Temple and Lehmann bounds for the attractive Hellmann potential in the s wave

In the continuum in three dimensions, H = −½∇² + V(r) in atomic units, with V(r) = −(1 + e^(−0.2r))/r. Bound the lowest level E with ℓ = 0, using N-term polynomials in r times r e^(−2r) or in r² times r e^(−1.25r²) as reduced radial functions. Errors are relative to the binding energy.

Bounds are rounded outwards (lower ones down, upper ones up). Errors and the gap come from the printed numbers; errors marked "under" are worst cases, rounded up.

Temple's bound, E ≥ ⟨H⟩ − σ²/(ρ − ⟨H⟩) with σ² = ⟨H²⟩ − ⟨H⟩², follows from (H − E)(H − ρ) ≥ 0. It needs a ρ above ⟨H⟩ and no higher than the rest of this sector's spectrum. Interval arithmetic shows V ≥ −2/r. That Coulomb potential, a constant plus ½[−b/r] with b = 4, adds ½[−b²/(2n + 2)²] to that constant for n nodes. It therefore has its second level at ½[−(4/4)²] ≈ −0.500, so take ρ = −0.5. For reference, node counting gives −1.81408726 < E < −1.81408725. The tables give the N-term Ritz upper bound, that state's variance and Temple bound, and Lehmann's lower bound. Brackets give errors from the middle of the node count's interval.

For u = r e^(−2r), Hu/u = 1/r − 2 − e^(−0.2r)/r. ⟨1/r⟩ = 2 and ⟨e^(−0.2r)/r⟩ = 800/441 ≈ 1.814058957, so ⟨H⟩ ≈ −1.814058957. The square is 1/r² − 4/r + 4 − 2e^(−0.2r)/r² + 4e^(−0.2r)/r + e^(−0.4r)/r², so ⟨H²⟩ ≈ 8.00000000 − 8.00000000 + 4.00000000 − 15.23809524 + 7.25623583 + 7.27272727 ≈ 3.29086786 and σ² ≈ 0.00005796. Temple subtracts 0.00005796/1.314 ≈ 0.00004411.
With u normalized and ru added, the matrices of 1, H and H² are S ≈ [[1, 0.75], [0.75, 0.75]], H ≈ [[−1.81406, −1.36384], [−1.36384, −0.867027]] and G ≈ [[3.29087, 2.47105], [2.47105, 4.66451]]. From the unrounded entries, Ritz's equation is λ² + 0.969678272λ − 1.53181419 ≈ 0. Lehmann's bound, the best Temple bound in the span, is the root below ρ of det(G − ρH − λ(H − ρS)), here λ² − 9.64344680λ − 20.7851092 ≈ 0.
N | Ritz | its σ² | its Temple bound | Lehmann
1 | −1.8140589 (0.0016%) | 0.0000580 | −1.814104 (0.00092%) | −1.814104 (0.00092%)
2 | −1.8140807 (0.00036%) | 0.000113 | −1.814167 (0.0044%) | −1.814099 (0.00065%)
3 | −1.814087247 (under 8×10⁻⁷%) | 2.15×10⁻⁷ | −1.81408742 (9.1×10⁻⁶%) | −1.814087272 (under 2×10⁻⁶%)
At N = 3, the Ritz state's innermost 1% of probability carries 80% of σ², and its outermost 1% carries 3%.

For u = r e^(−1.25r²), Hu/u = −1/r + 3.75 − 3.125r² − e^(−0.2r)/r. ⟨1/r⟩ = √10/√π ≈ 1.784124, ⟨r²⟩ = 3/5 = 0.6 and ⟨e^(−0.2r)/r⟩ ≈ 1.597634, so ⟨H⟩ ≈ −1.50676. The square is 1/r² − 7.5/r + 14.0625 + 6.25r − 23.4375r² + 9.765625r⁴ + 2e^(−0.2r)/r² − 7.5e^(−0.2r)/r + 6.25r e^(−0.2r) + e^(−0.4r)/r², so ⟨H²⟩ ≈ 5.00000 − 13.38093 + 14.06250 + 4.46031 − 14.06250 + 5.85938 + 9.32452 − 11.98225 + 3.77695 + 4.35933 ≈ 7.4173 and σ² ≈ 5.1470. Temple subtracts 5.1470/1.0068 ≈ 5.112.
Adding r²u gives S ≈ [[1, 0.6], [0.6, 0.6]], H ≈ [[−1.50676, −0.942961], [−0.942961, −0.209491]] and G ≈ [[7.41731, 2.45858], [2.45858, 2.96593]]. From the unrounded entries, Ritz's equation is λ² − 0.0750336λ − 2.38968 ≈ 0. Lehmann's is λ² + 0.550793λ − 29.9654 ≈ 0.
N | Ritz | its σ² | its Temple bound | Lehmann
1 | −1.5067 (17%) | 5.147 | −6.62 (265%) | −6.62 (265%)
2 | −1.508 (17%) | 4.935 | −6.41 (253%) | −5.76 (218%)
3 | −1.69 (6.8%) | 4.56 | −5.53 (205%) | −4.26 (135%)
4 | −1.696 (6.5%) | 4.705 | −5.63 (210%) | −4.10 (126%)
6 | −1.744 (3.9%) | 4.62 | −5.46 (201%) | −3.56 (96%)
8 | −1.7658 (2.7%) | 4.51 | −5.33 (194%) | −3.28 (81%)
At N = 8 (1.8 s), the Ritz state's innermost 1% of probability carries 82% of σ², and its outermost 1% carries 1%.

With ρ = −0.5, the tables give at best −1.814087272 ≤ E ≤ −1.814087247, a gap of 1.4×10⁻⁶%.